Three-index inequalities that P, Q and G leave violated

Example 1: diaminocarbene, in STO-3G

Diaminocarbene (CH₄N₂, SMILES N[C]N, with its heavy atoms numbered from the left). Its nuclei are fixed at these points, in Å:
N1 0 −1.11 0.136
C 0 0 −0.598
N3 0 1.11 0.136
H4 0 −1.116 1.16
H5 0 −2.005 −0.318
H6 0 1.116 1.16
H7 0 2.005 −0.318
We keep 18 electrons in 16 localized RHF/STO-3G orbitals, and freeze 6 core electrons. Filled in Hartree–Fock: 1 = p(N1), 2 = σ(N1–C), 3 = σ(N1–H4), 4 = σ(N1–H5), 5 = sp(C), 6 = σ(C–N3), 7 = p(N3), 8 = σ(N3–H6), 9 = σ(N3–H7). Empty: 10 = σ*(N1–C), 11 = σ*(N1–H4), 12 = σ*(N1–H5), 13 = p(C), 14 = σ*(C–N3), 15 = σ*(N3–H6), 16 = σ*(N3–H7).

H is the Hamiltonian in these orbitals, defined by its integrals rounded to doubles, and E₀ is its lowest singlet energy, in this finite basis and not the continuum. Energies are in millihartree, measured from the Hartree–Fock energy, rounded to −147.12299 hartree. Hartree–Fock means the solution that our iterations reach, which need not be the lowest. Bounds are proved, rounding errors included, and other numbers are only computed. The bounds are rounded outwards, and the windows between them come from the printed numbers. A solve can stop short of its optimum, usually by under 0.1 millihartree, so two solves of the same program can differ slightly.

A lower bound L comes from a semidefinite program that writes H − L as a sum of squares, plus terms that vanish at this electron number and spin. The P, Q and G conditions supply the squares O†O in which O is a sum of terms a_p a_q (P), of terms a†_p a†_q (Q), or of terms a†_p a_q and a constant (G). The T2′ condition supplies (C + u)†(C + u) + (C + v)(C + v)†, whose three-body parts cancel. Here C is a sum of cubic terms a†_p a_q a_r, and u and v are sums of single annihilators. The T1 condition supplies C†C + CC† with C a sum of terms a_p a_q a_r. For a singlet, T1 and T2′ each split by the spin of C, into a doublet and a quartet part. The quartet part of T2′ has no u or v, so it is plain T2. The dual program minimizes the energy over one- and two-electron density matrices that give the vanishing terms a zero mean and no allowed square a negative one. No real state need have these relaxed density matrices. A square's mean is a quadratic form in its coefficients, so each condition says that this form's matrix has no negative eigenvalue. To write it, we normal-order the terms with respect to Hartree–Fock, and count distinct products of spin-orbital operators as orthonormal.

An upper bound comes from a trial state, for which we try two or more choices of orbitals and starting point, suggested by a rough solve with the whole T2′ doublet, and keep the most promising. Apart from the bound, we compute the state's second-order perturbation correction, from a random sample of its terms if there are too many to sum.

A selected-CI trial state of about 1 million determinants in localized orbitals gives E₀ ≤ −175.2, and second-order perturbation theory would lower its energy by 0.04. P, Q and G give E₀ ≥ −241.2, so the window between the bounds is 66.0 wide.

We show by hand that no state has the relaxed density matrices of P, Q and G. Any C that is cubic in creators and annihilators has {C†, C} = C†C + CC† ≥ 0, and this anticommutator is at most a two-electron operator. To find short C that violate it, we take the terms that weigh most in the lowest eigenvectors of the T1 and T2 matrices, up to 900 for each spin and symmetry, and run a beam search over sums of up to four of them. Here are a few, picked for both violation and variety, with their coefficients rounded to integers. Spin orbitals are written as an orbital's number and a spin, n is a†a, and means are in thousandths. Everything is real, so ⟨{B†, A}⟩ = ⟨{A†, B}⟩.

Inequality 1 is of type T2, on 4 = σ(N1–H5), 12 = σ*(N1–H5) and 13 = p(C).
Let C = a†13↓ a12↑ a4↑.
{C†, C} = n13↓ + n4↑ n12↑ − n4↑ n13↓ − n12↑ n13↓
operator | trial state | relaxed
n13↓ | 31.9 | 55.6
n4↑ n12↑ | 1.8 | 3.1
n4↑ n13↓ | 31.0 | 50.0
n12↑ n13↓ | 1.1 | 10.2
At the relaxed density matrices:
⟨{C†, C}⟩ = 55.6 + 3.1 − 50.0 − 10.2 = −1.5
That is negative, where the trial state gives 1.6. Imposing T2′ on this triple of orbitals, with every choice of spins and any u and v, raises the lower bound by 0.03.

Inequality 2 is of type T1, on 1 = p(N1), 3 = σ(N1–H4) and 11 = σ*(N1–H4).
Let A = a11↑ a3↑ a1↓ and B = a3↑ a1↑ a11↓.
{A†, A} = 1 − n3↑ − n11↑ − n1↓ + n3↑ n11↑ + n1↓ n3↑ + n1↓ n11↑
{B†, B} = 1 − n1↑ − n3↑ − n11↓ + n1↑ n3↑ + n1↑ n11↓ + n3↑ n11↓
{A†, B} = −a†11↑ a†1↓ a11↓ a1↑
operator | trial state | relaxed
n3↑ | 989.2 | 985.9
n11↑ | 12.8 | 18.6
n1↓ | 986.9 | 976.2
n3↑ n11↑ | 3.1 | 4.7
n1↓ n3↑ | 976.9 | 966.8
n1↓ n11↑ | 11.4 | 8.5
a†11↑ a†1↓ a11↓ a1↑ | −0.3 | −1.8
n1↑ | 986.9 | 976.2
n11↓ | 12.8 | 18.6
n1↑ n3↑ | 976.4 | 966.4
n1↑ n11↓ | 11.4 | 8.5
n3↑ n11↓ | 4.4 | 5.5
At the relaxed density matrices:
⟨{A†, A}⟩ = 1000 − 985.9 − 18.6 − 976.2 + 4.7 + 966.8 + 8.5 = −0.7
⟨{B†, B}⟩ = 1000 − 976.2 − 985.9 − 18.6 + 966.4 + 8.5 + 5.5 = −0.3
⟨{A†, B}⟩ = 1.8
Take C = A − B. Then ⟨{C†, C}⟩ = −0.7 − 0.3 − 2·1.8 = −4.6.
That is negative, where the trial state gives 5.2. Imposing T1 on these triples of orbitals, with every choice of spins, raises the lower bound by 0.05.

Inequality 3 is of type T1, on 7 = p(N3), 13 = p(C), 14 = σ*(C–N3) and 16 = σ*(N3–H7).
Let A = a14↑ a13↑ a7↑ and B = a16↑ a13↑ a7↑.
{A†, A} = 1 − n7↑ − n13↑ − n14↑ + n7↑ n13↑ + n7↑ n14↑ + n13↑ n14↑
{B†, B} = 1 − n7↑ − n13↑ − n16↑ + n7↑ n13↑ + n7↑ n16↑ + n13↑ n16↑
{A†, B} = −a†14↑ a16↑ + n7↑ a†14↑ a16↑ + n13↑ a†14↑ a16↑
operator | trial state | relaxed
n7↑ | 986.9 | 976.2
n13↑ | 31.9 | 55.6
n14↑ | 11.0 | 15.6
n7↑ n13↑ | 20.7 | 33.2
n7↑ n14↑ | 8.9 | 9.1
n13↑ n14↑ | 1.8 | 4.4
a†14↑ a16↑ | −0.1 | 0.1
n7↑ a†14↑ a16↑ | 0.1 | 2.7
n13↑ a†14↑ a16↑ | 0.1 | −0.9
n16↑ | 10.7 | 16.0
n7↑ n16↑ | 9.8 | 7.7
n13↑ n16↑ | 0.5 | 7.7
At the relaxed density matrices:
⟨{A†, A}⟩ = 1000 − 976.2 − 55.6 − 15.6 + 33.2 + 9.1 + 4.4 = −0.7
⟨{B†, B}⟩ = 1000 − 976.2 − 55.6 − 16.0 + 33.2 + 7.7 + 7.7 = 0.8
⟨{A†, B}⟩ = −0.1 + 2.7 − 0.9 = 1.7
Take C = A − B. Then ⟨{C†, C}⟩ = −0.7 + 0.8 − 2·1.7 = −3.3.
That is negative, where the trial state gives 2.5. Imposing T1 on these triples of orbitals, with every choice of spins, raises the lower bound by 0.05.

Inequality 4 is of type T2, on 4 = σ(N1–H5), 12 = σ*(N1–H5) and 13 = p(C).
Let A = a†13↑ a12↑ a4↑ and B = a†13↓ a12↓ a4↑.
{A†, A} = n13↑ + n4↑ n12↑ − n4↑ n13↑ − n12↑ n13↑
{B†, B} = n13↓ + n4↑ n12↓ − n4↑ n13↓ − n12↓ n13↓
{A†, B} = a†12↑ a†13↓ a12↓ a13↑
operator | trial state | relaxed
n13↑ | 31.93 | 55.60
n4↑ n12↑ | 1.79 | 3.08
n4↑ n13↑ | 31.16 | 49.77
n12↑ n13↑ | 0.50 | 7.66
a†12↑ a†13↓ a12↓ a13↑ | 0.57 | 2.54
n13↓ | 31.93 | 55.60
n4↑ n12↓ | 2.91 | 3.53
n4↑ n13↓ | 30.99 | 50.04
n12↓ n13↓ | 0.50 | 7.66
At the relaxed density matrices:
⟨{A†, A}⟩ = 55.60 + 3.08 − 49.77 − 7.66 = 1.25
⟨{B†, B}⟩ = 55.60 + 3.53 − 50.04 − 7.66 = 1.43
⟨{A†, B}⟩ = 2.54
Take C = A − B. Then ⟨{C†, C}⟩ = 1.25 + 1.43 − 2·2.54 = −2.40.
That is negative, where the trial state gives 4.27. Imposing T2′ on these triples of orbitals, with every choice of spins and any u and v, raises the lower bound by 0.03.

Inequality 5 is of type T1, on 7 = p(N3), 9 = σ(N3–H7), 14 = σ*(C–N3) and 16 = σ*(N3–H7).
Let A = a16↑ a9↑ a7↓ and B = a14↑ a9↑ a7↓.
{A†, A} = 1 − n9↑ − n16↑ − n7↓ + n9↑ n16↑ + n7↓ n9↑ + n7↓ n16↑
{B†, B} = 1 − n9↑ − n14↑ − n7↓ + n9↑ n14↑ + n7↓ n9↑ + n7↓ n14↑
{A†, B} = −a†16↑ a14↑ + n9↑ a†16↑ a14↑ + n7↓ a†16↑ a14↑
operator | trial state | relaxed
n9↑ | 989.9 | 986.8
n16↑ | 10.7 | 16.0
n7↓ | 986.9 | 976.2
n9↑ n16↑ | 1.8 | 3.1
n7↓ n9↑ | 977.6 | 967.6
n7↓ n16↑ | 9.7 | 6.9
a†16↑ a14↑ | −0.1 | 0.1
n9↑ a†16↑ a14↑ | −0.1 | 0.3
n7↓ a†16↑ a14↑ | 0.1 | 2.3
n14↑ | 11.0 | 15.6
n9↑ n14↑ | 10.4 | 10.6
n7↓ n14↑ | 8.3 | 8.0
At the relaxed density matrices:
⟨{A†, A}⟩ = 1000 − 986.8 − 16.0 − 976.2 + 3.1 + 967.6 + 6.9 = −1.4
⟨{B†, B}⟩ = 1000 − 986.8 − 15.6 − 976.2 + 10.6 + 967.6 + 8.0 = 7.6
⟨{A†, B}⟩ = −0.1 + 0.3 + 2.3 = 2.5
Take C = 3A − B. Then ⟨{C†, C}⟩ = −9·1.4 + 7.6 − 6·2.5 = −20.0.
That is negative, where the trial state gives 22.3. Imposing T1 on these triples of orbitals, with every choice of spins, raises the lower bound by 0.17.

Inequality 6 is of type T2, on 1 = p(N1), 7 = p(N3), 11 = σ*(N1–H4) and 13 = p(C).
Let A = a†1↓ a13↑ a1↑, B = a†7↓ a13↑ a7↑ and D = a†11↓ a13↑ a11↑.
{A†, A} = n1↓ + n1↑ n13↑ − n1↑ n1↓ − n1↓ n13↑
{B†, B} = n7↓ + n7↑ n13↑ − n7↑ n7↓ − n7↓ n13↑
{D†, D} = n11↓ + n11↑ n13↑ − n11↑ n11↓ − n11↓ n13↑
{A†, B} = −a†1↑ a†7↓ a1↓ a7↑
{A†, D} = −a†1↑ a†11↓ a1↓ a11↑
{B†, D} = −a†7↑ a†11↓ a7↓ a11↑
operator | trial state | relaxed
n1↓ | 986.9 | 976.2
n1↑ n13↑ | 20.7 | 33.2
n1↑ n1↓ | 979.0 | 966.0
n1↓ n13↑ | 27.2 | 43.3
a†1↑ a†7↓ a1↓ a7↑ | 0.1 | 1.6
a†1↑ a†11↓ a1↓ a11↑ | −0.3 | −1.8
n7↓ | 986.9 | 976.2
n7↑ n13↑ | 20.7 | 33.2
n7↑ n7↓ | 979.0 | 966.0
n7↓ n13↑ | 27.2 | 43.3
a†7↑ a†11↓ a7↓ a11↑ | 0.0 | −0.5
n11↓ | 12.8 | 18.6
n11↑ n13↑ | 0.8 | 8.6
n11↑ n11↓ | 8.9 | 14.8
n11↓ n13↑ | 1.6 | 11.8
At the relaxed density matrices:
⟨{A†, A}⟩ = 976.2 + 33.2 − 966.0 − 43.3 = 0.1
⟨{B†, B}⟩ = 976.2 + 33.2 − 966.0 − 43.3 = 0.1
⟨{D†, D}⟩ = 18.6 + 8.6 − 14.8 − 11.8 = 0.6
⟨{A†, B}⟩ = −1.6
⟨{A†, D}⟩ = 1.8
⟨{B†, D}⟩ = 0.5
Take C = A + B − D. Then ⟨{C†, C}⟩ = 0.1 + 0.1 + 0.6 − 2·1.6 − 2·1.8 − 2·0.5 = −7.0.
That is negative, where the trial state gives 5.1. Imposing T2′ on these triples of orbitals, with every choice of spins and any u and v, raises the lower bound by 0.07.

Inequality 7 is of type T1, on 1 = p(N1), 7 = p(N3), 10 = σ*(N1–C), 11 = σ*(N1–H4), 12 = σ*(N1–H5), 13 = p(C) and 14 = σ*(C–N3).
Let A = a13↑ a10↑ a1↑, B = a13↑ a12↑ a1↑, D = a14↑ a13↑ a7↑ and F = a13↑ a11↑ a1↑.
{A†, A} = 1 − n1↑ − n10↑ − n13↑ + n1↑ n10↑ + n1↑ n13↑ + n10↑ n13↑
{B†, B} = 1 − n1↑ − n12↑ − n13↑ + n1↑ n12↑ + n1↑ n13↑ + n12↑ n13↑
{D†, D} = 1 − n7↑ − n13↑ − n14↑ + n7↑ n13↑ + n7↑ n14↑ + n13↑ n14↑
{F†, F} = 1 − n1↑ − n11↑ − n13↑ + n1↑ n11↑ + n1↑ n13↑ + n11↑ n13↑
{A†, B} = −a†10↑ a12↑ + n1↑ a†10↑ a12↑ + n13↑ a†10↑ a12↑
{A†, D} = −a†1↑ a†10↑ a14↑ a7↑
{A†, F} = −a†10↑ a11↑ + n1↑ a†10↑ a11↑ + n13↑ a†10↑ a11↑
{B†, D} = −a†1↑ a†12↑ a14↑ a7↑
{B†, F} = −a†12↑ a11↑ + n1↑ a†12↑ a11↑ + n13↑ a†12↑ a11↑
{D†, F} = −a†7↑ a†14↑ a11↑ a1↑
operator | trial state | relaxed
n1↑ | 986.9 | 976.2
n10↑ | 11.0 | 15.6
n13↑ | 31.9 | 55.6
n1↑ n10↑ | 8.9 | 9.1
n1↑ n13↑ | 20.7 | 33.2
n10↑ n13↑ | 1.8 | 4.4
a†10↑ a12↑ | 0.1 | −0.1
n1↑ a†10↑ a12↑ | −0.1 | −2.7
n13↑ a†10↑ a12↑ | −0.1 | 0.9
a†1↑ a†10↑ a14↑ a7↑ | 0.1 | 0.7
a†10↑ a11↑ | 1.3 | 1.1
n1↑ a†10↑ a11↑ | 0.8 | −0.7
n13↑ a†10↑ a11↑ | 0.2 | 0.9
n12↑ | 10.7 | 16.0
n1↑ n12↑ | 9.8 | 7.7
n12↑ n13↑ | 0.5 | 7.7
a†1↑ a†12↑ a14↑ a7↑ | 0.0 | 0.8
a†12↑ a11↑ | 0.2 | 0.2
n1↑ a†12↑ a11↑ | −0.1 | −1.2
n13↑ a†12↑ a11↑ | −0.1 | −0.1
n7↑ | 986.9 | 976.2
n14↑ | 11.0 | 15.6
n7↑ n13↑ | 20.7 | 33.2
n7↑ n14↑ | 8.9 | 9.1
n13↑ n14↑ | 1.8 | 4.4
a†7↑ a†14↑ a11↑ a1↑ | 0.0 | −0.3
n11↑ | 12.8 | 18.6
n1↑ n11↑ | 11.7 | 10.3
n11↑ n13↑ | 0.8 | 8.6
At the relaxed density matrices:
⟨{A†, A}⟩ = 1000 − 976.2 − 15.6 − 55.6 + 9.1 + 33.2 + 4.4 = −0.7
⟨{B†, B}⟩ = 1000 − 976.2 − 16.0 − 55.6 + 7.7 + 33.2 + 7.7 = 0.8
⟨{D†, D}⟩ = 1000 − 976.2 − 55.6 − 15.6 + 33.2 + 9.1 + 4.4 = −0.7
⟨{F†, F}⟩ = 1000 − 976.2 − 18.6 − 55.6 + 10.3 + 33.2 + 8.6 = 1.7
⟨{A†, B}⟩ = 0.1 − 2.7 + 0.9 = −1.7
⟨{A†, D}⟩ = −0.7
⟨{A†, F}⟩ = −1.1 − 0.7 + 0.9 = −0.9
⟨{B†, D}⟩ = −0.8
⟨{B†, F}⟩ = −0.2 − 1.2 − 0.1 = −1.5
⟨{D†, F}⟩ = 0.3
Take C = 2A + 2B + D + F. Then ⟨{C†, C}⟩ = −4·0.7 + 4·0.8 − 0.7 + 1.7 − 8·1.7 − 4·0.7 − 4·0.9 − 4·0.8 − 4·1.5 + 2·0.3 = −27.2.
That is negative, where the trial state gives 10.0. Imposing T1 on these triples of orbitals, with every choice of spins, raises the lower bound by 0.12.

Now we try longer operators. For each condition below we find the lowest eigenvector of its whole matrix at the relaxed density matrices of P, Q and G. We rank its cubic terms by their squared coefficient times their diagonal element's height above that eigenvalue. We take the highest, with every choice of spins on the same orbitals, and impose the condition on those alone, with any u and v for T2′. The eigenvalues are those of that smaller matrix, in thousandths. A negative eigenvalue is a violation, and any above −0.05 is shown as 0.

T1 doublet:
cubic terms | lowest eigenvalue | fifth | E₀ ≥ | gain
12 | −7.5 | 0 | −240.9 | 0.3
39 | −10.5 | 0 | −240.0 | 1.2
141 | −11.9 | −3.4 | −237.4 | 3.8
401 | −12.9 | −7.3 | −227.9 | 13.3
1360 (all) | −13.1 | −10.6 | −209.9 | 31.3

T2′ doublet:
cubic terms | lowest eigenvalue | fifth | E₀ ≥ | gain
14 | −0.8 | 0 | −241.2 | 0.0
42 | −12.5 | 0 | −238.5 | 2.7
166 | −23.7 | −4.0 | −232.2 | 9.0
444 | −29.6 | −13.8 | −215.3 | 25.9
1351 | −33.3 | −19.9 | −193.0 | 48.2
4096 (all) | −33.9 | −26.9 | −177.2 | 64.0

Example 2: carbodiimide with its C–N3 bond stretched to 1.70 Å, in the valence orbitals of 6-31G

The definitions and methods carry over from above, with every symbol now referring to this example.

Carbodiimide (CH₂N₂, SMILES N=C=N, with its heavy atoms numbered from the left), with its C–N3 bond stretched from 1.20 to 1.70 Å. Its nuclei are fixed at these points, in Å:
N1 −0.089 −0.087 1.368
C 0.093 −0.027 0.179
N3 −0.092 0.124 −1.504
H4 0.425 0.354 2.102
H5 0.284 −0.451 −2.228
We keep 16 electrons in 14 localized RHF/6-31G valence orbitals, freeze 6 core electrons and leave out everything beyond the span of the intrinsic atomic orbitals (built on a minimal ANO-RCC basis). Filled in Hartree–Fock: 1 = σ(N1–C), 2 = sp(N1) − p(C), 3 = π(N1–C), 4 = σ(N1–H4), 5 = σ(C–N3), 6 = sp(N3), 7 = p(N3), 8 = σ(N3–H5). Empty: 9 = σ*(N1–C), 10 = π*(N1–C), 11 = π*′(N1–C), 12 = σ*(N1–H4), 13 = σ*(C–N3), 14 = σ*(N3–H5).

Energies are in millihartree, measured from the Hartree–Fock energy, rounded to −147.66909 hartree.

A selected-CI trial state of about 1.5 million determinants in localized orbitals gives E₀ ≤ −227.0, and second-order perturbation theory would lower its energy by 0.01. P, Q and G give E₀ ≥ −290.7, so the window between the bounds is 63.7 wide.

Inequality 1 is of type T2, on 8 = σ(N3–H5), 10 = π*(N1–C) and 14 = σ*(N3–H5).
Let C = a†10↓ a8↓ a14↑.
{C†, C} = n10↓ + n8↓ n14↑ − n10↓ n14↑ − n8↓ n10↓
operator | trial state | relaxed
n10↓ | 74.3 | 89.9
n8↓ n14↑ | 3.5 | 4.8
n10↓ n14↑ | 1.8 | 12.5
n8↓ n10↓ | 72.9 | 84.3
At the relaxed density matrices:
⟨{C†, C}⟩ = 89.9 + 4.8 − 12.5 − 84.3 = −2.1
That is negative, where the trial state gives 3.1. Imposing T2′ on this triple of orbitals, with every choice of spins and any u and v, raises the lower bound by 0.05.

Inequality 2 is of type T1, on 6 = sp(N3), 7 = p(N3), 8 = σ(N3–H5) and 14 = σ*(N3–H5).
Let A = a14↑ a8↑ a7↑ and B = a14↑ a7↑ a6↑.
{A†, A} = 1 − n7↑ − n8↑ − n14↑ + n7↑ n8↑ + n7↑ n14↑ + n8↑ n14↑
{B†, B} = 1 − n6↑ − n7↑ − n14↑ + n6↑ n7↑ + n6↑ n14↑ + n7↑ n14↑
{A†, B} = a†8↑ a6↑ − n7↑ a†8↑ a6↑ − n14↑ a†8↑ a6↑
operator | trial state | relaxed
n7↑ | 941.5 | 921.2
n8↑ | 987.5 | 983.4
n14↑ | 12.4 | 19.0
n7↑ n8↑ | 929.9 | 908.7
n7↑ n14↑ | 10.9 | 9.6
n8↑ n14↑ | 2.5 | 4.2
a†8↑ a6↑ | 4.3 | 6.4
n7↑ a†8↑ a6↑ | 3.9 | 6.8
n14↑ a†8↑ a6↑ | 1.9 | 2.7
n6↑ | 985.8 | 976.3
n6↑ n7↑ | 929.1 | 900.2
n6↑ n14↑ | 11.2 | 12.1
At the relaxed density matrices:
⟨{A†, A}⟩ = 1000 − 921.2 − 983.4 − 19.0 + 908.7 + 9.6 + 4.2 = −1.1
⟨{B†, B}⟩ = 1000 − 976.3 − 921.2 − 19.0 + 900.2 + 12.1 + 9.6 = 5.4
⟨{A†, B}⟩ = 6.4 − 6.8 − 2.7 = −3.1
Take C = 2A + B. Then ⟨{C†, C}⟩ = −4·1.1 + 5.4 − 4·3.1 = −11.4.
That is negative, where the trial state gives 13.1. Imposing T1 on these triples of orbitals, with every choice of spins, raises the lower bound by 0.11.

Inequality 3 is of type T2, on 8 = σ(N3–H5), 10 = π*(N1–C) and 14 = σ*(N3–H5).
Let A = a†10↓ a14↑ a8↑ and B = a†14↓ a14↑ a10↑.
{A†, A} = n10↓ + n8↑ n14↑ − n8↑ n10↓ − n10↓ n14↑
{B†, B} = n14↓ + n10↑ n14↑ − n10↑ n14↓ − n14↑ n14↓
{A†, B} = −a†8↑ a†14↓ a10↓ a10↑
operator | trial state | relaxed
n10↓ | 74.3 | 89.9
n8↑ n14↑ | 2.5 | 4.2
n8↑ n10↓ | 72.8 | 82.8
n10↓ n14↑ | 1.8 | 12.5
a†8↑ a†14↓ a10↓ a10↑ | 0.0 | 1.5
n14↓ | 12.4 | 19.0
n10↑ n14↑ | 1.1 | 10.6
n10↑ n14↓ | 1.8 | 12.5
n14↑ n14↓ | 9.0 | 15.9
At the relaxed density matrices:
⟨{A†, A}⟩ = 89.9 + 4.2 − 82.8 − 12.5 = −1.2
⟨{B†, B}⟩ = 19.0 + 10.6 − 12.5 − 15.9 = 1.2
⟨{A†, B}⟩ = −1.5
Take C = 2A + B. Then ⟨{C†, C}⟩ = −4·1.2 + 1.2 − 4·1.5 = −9.6.
That is negative, where the trial state gives 11.5. Imposing T2′ on these triples of orbitals, with every choice of spins and any u and v, raises the lower bound by 0.07.

Inequality 4 is of type T1, on 2 = sp(N1) − p(C), 3 = π(N1–C), 6 = sp(N3), 7 = p(N3), 8 = σ(N3–H5) and 14 = σ*(N3–H5).
Let A = a14↑ a8↑ a7↓, B = a14↑ a6↑ a7↓ and D = a14↑ a3↑ a2↓.
{A†, A} = 1 − n8↑ − n14↑ − n7↓ + n8↑ n14↑ + n7↓ n8↑ + n7↓ n14↑
{B†, B} = 1 − n6↑ − n14↑ − n7↓ + n6↑ n14↑ + n6↑ n7↓ + n7↓ n14↑
{D†, D} = 1 − n3↑ − n14↑ − n2↓ + n3↑ n14↑ + n2↓ n3↑ + n2↓ n14↑
{A†, B} = −a†8↑ a6↑ + n14↑ a†8↑ a6↑ + n7↓ a†8↑ a6↑
{A†, D} = a†8↑ a†7↓ a2↓ a3↑
{B†, D} = a†6↑ a†7↓ a2↓ a3↑
operator | trial state | relaxed
n8↑ | 987.5 | 983.4
n14↑ | 12.4 | 19.0
n7↓ | 941.5 | 921.2
n8↑ n14↑ | 2.5 | 4.2
n7↓ n8↑ | 930.6 | 909.3
n7↓ n14↑ | 10.7 | 9.5
a†8↑ a6↑ | 4.3 | 6.4
n14↑ a†8↑ a6↑ | 1.9 | 2.7
n7↓ a†8↑ a6↑ | 3.7 | 6.2
a†8↑ a†7↓ a2↓ a3↑ | −0.8 | −2.6
n6↑ | 985.8 | 976.3
n6↑ n14↑ | 11.2 | 12.1
n6↑ n7↓ | 929.8 | 902.2
a†6↑ a†7↓ a2↓ a3↑ | 2.1 | 3.8
n3↑ | 967.2 | 958.0
n2↓ | 977.5 | 966.2
n3↑ n14↑ | 11.7 | 12.2
n2↓ n3↑ | 950.7 | 934.9
n2↓ n14↑ | 12.0 | 12.1
At the relaxed density matrices:
⟨{A†, A}⟩ = 1000 − 983.4 − 19.0 − 921.2 + 4.2 + 909.3 + 9.5 = −0.6
⟨{B†, B}⟩ = 1000 − 976.3 − 19.0 − 921.2 + 12.1 + 902.2 + 9.5 = 7.3
⟨{D†, D}⟩ = 1000 − 958.0 − 19.0 − 966.2 + 12.2 + 934.9 + 12.1 = 16.0
⟨{A†, B}⟩ = −6.4 + 2.7 + 6.2 = 2.5
⟨{A†, D}⟩ = −2.6
⟨{B†, D}⟩ = 3.8
Take C = 3A − B + D. Then ⟨{C†, C}⟩ = −9·0.6 + 7.3 + 16.0 − 6·2.5 − 6·2.6 − 2·3.8 = −20.3.
That is negative, where the trial state gives 34.1. Imposing T1 on these triples of orbitals, with every choice of spins, raises the lower bound by 0.13.

Inequality 5 is of type T2, on 3 = π(N1–C), 5 = σ(C–N3) and 13 = σ*(C–N3).
Let A = a†3↓ a13↑ a5↑, B = a†5↓ a13↑ a3↑ and D = a†13↓ a5↑ a3↑.
{A†, A} = n3↓ + n5↑ n13↑ − n3↓ n5↑ − n3↓ n13↑
{B†, B} = n5↓ + n3↑ n13↑ − n3↑ n5↓ − n5↓ n13↑
{D†, D} = n13↓ + n3↑ n5↑ − n3↑ n13↓ − n5↑ n13↓
{A†, B} = −a†5↑ a†5↓ a3↓ a3↑
{A†, D} = a†13↑ a†13↓ a3↓ a3↑
{B†, D} = −a†13↑ a†13↓ a5↓ a5↑
operator | trial state | relaxed
n3↓ | 967.17 | 958.03
n5↑ n13↑ | 14.09 | 20.89
n3↓ n5↑ | 924.91 | 917.83
n3↓ n13↑ | 49.33 | 59.97
a†5↑ a†5↓ a3↓ a3↑ | 4.19 | 9.74
a†13↑ a†13↓ a3↓ a3↑ | −6.16 | 0.20
n5↓ | 954.64 | 945.87
n3↑ n13↑ | 49.25 | 55.89
n3↑ n5↓ | 924.91 | 917.83
n5↓ n13↑ | 38.28 | 46.27
a†13↑ a†13↓ a5↓ a5↑ | −92.95 | −111.13
n13↓ | 52.29 | 71.77
n3↑ n5↑ | 923.36 | 918.27
n3↑ n13↓ | 49.33 | 59.97
n5↑ n13↓ | 38.28 | 46.27
At the relaxed density matrices:
⟨{A†, A}⟩ = 958.03 + 20.89 − 917.83 − 59.97 = 1.12
⟨{B†, B}⟩ = 945.87 + 55.89 − 917.83 − 46.27 = 37.66
⟨{D†, D}⟩ = 71.77 + 918.27 − 59.97 − 46.27 = 883.80
⟨{A†, B}⟩ = −9.74
⟨{A†, D}⟩ = 0.20
⟨{B†, D}⟩ = 111.13
Take C = 15A + 6B − D. Then ⟨{C†, C}⟩ = 225·1.12 + 36·37.66 + 883.80 − 180·9.74 − 30·0.20 − 12·111.13 = −601.20.
That is negative, where the trial state gives 2247.94. Imposing T2′ on these triples of orbitals, with every choice of spins and any u and v, raises the lower bound by 0.02.

Inequality 6 is of type T1, on 3 = π(N1–C), 5 = σ(C–N3), 9 = σ*(N1–C), 11 = π*′(N1–C) and 13 = σ*(C–N3).
Let A = a13↑ a5↑ a11↓, B = a13↑ a3↑ a13↓ and D = a13↑ a9↑ a3↓.
{A†, A} = 1 − n5↑ − n13↑ − n11↓ + n5↑ n13↑ + n5↑ n11↓ + n11↓ n13↑
{B†, B} = 1 − n3↑ − n13↑ − n13↓ + n3↑ n13↑ + n3↑ n13↓ + n13↑ n13↓
{D†, D} = 1 − n9↑ − n13↑ − n3↓ + n9↑ n13↑ + n3↓ n9↑ + n3↓ n13↑
{A†, B} = a†5↑ a†11↓ a13↓ a3↑
{A†, D} = a†5↑ a†11↓ a3↓ a9↑
{B†, D} = a†3↑ a†13↓ a3↓ a9↑
operator | trial state | relaxed
n5↑ | 954.64 | 945.87
n13↑ | 52.29 | 71.77
n11↓ | 42.86 | 59.06
n5↑ n13↑ | 14.09 | 20.89
n5↑ n11↓ | 36.55 | 35.39
n11↓ n13↑ | 7.04 | 22.76
a†5↑ a†11↓ a13↓ a3↑ | 5.91 | 12.01
a†5↑ a†11↓ a3↓ a9↑ | −3.08 | −6.39
n3↑ | 967.17 | 958.03
n13↓ | 52.29 | 71.77
n3↑ n13↑ | 49.25 | 55.89
n3↑ n13↓ | 49.33 | 59.97
n13↑ n13↓ | 15.63 | 29.38
a†3↑ a†13↓ a3↓ a9↑ | −0.06 | −1.89
n9↑ | 12.10 | 16.24
n3↓ | 967.17 | 958.03
n9↑ n13↑ | 0.99 | 6.01
n3↓ n9↑ | 9.40 | 9.79
n3↓ n13↑ | 49.33 | 59.97
At the relaxed density matrices:
⟨{A†, A}⟩ = 1000 − 945.87 − 71.77 − 59.06 + 20.89 + 35.39 + 22.76 = 2.34
⟨{B†, B}⟩ = 1000 − 958.03 − 71.77 − 71.77 + 55.89 + 59.97 + 29.38 = 43.67
⟨{D†, D}⟩ = 1000 − 16.24 − 71.77 − 958.03 + 6.01 + 9.79 + 59.97 = 29.73
⟨{A†, B}⟩ = 12.01
⟨{A†, D}⟩ = −6.39
⟨{B†, D}⟩ = −1.89
Take C = 4A − B + D. Then ⟨{C†, C}⟩ = 16·2.34 + 43.67 + 29.73 − 8·12.01 − 8·6.39 + 2·1.89 = −32.58.
That is negative, where the trial state gives 125.06. Imposing T1 on these triples of orbitals, with every choice of spins, raises the lower bound by 0.07.

Now we try longer operators.

T1 doublet:
cubic terms | lowest eigenvalue | fifth | E₀ ≥ | gain
15 | −8.3 | 0 | −290.4 | 0.3
47 | −11.5 | 0 | −290.1 | 0.6
148 | −15.6 | −5.7 | −288.7 | 2.0
405 | −17.8 | −10.3 | −282.9 | 7.8
910 (all) | −18.3 | −13.9 | −265.2 | 25.5

T1 quartet:
cubic terms | lowest eigenvalue | fifth | E₀ ≥ | gain
10 | −2.0 | 0 | −290.7 | 0.0
30 | −5.4 | 0 | −290.5 | 0.2
100 | −7.8 | 0 | −290.0 | 0.7
364 (all) | −8.3 | −4.5 | −283.8 | 6.9

T2′ doublet:
cubic terms | lowest eigenvalue | fifth | E₀ ≥ | gain
15 | 0 | 0 | −290.7 | 0.0
41 | −12.6 | 0 | −289.6 | 1.1
150 | −23.5 | −5.8 | −285.8 | 4.9
448 | −36.6 | −13.1 | −274.5 | 16.2
1406 | −45.2 | −28.3 | −242.1 | 48.6
2744 (all) | −46.5 | −34.6 | −231.1 | 59.6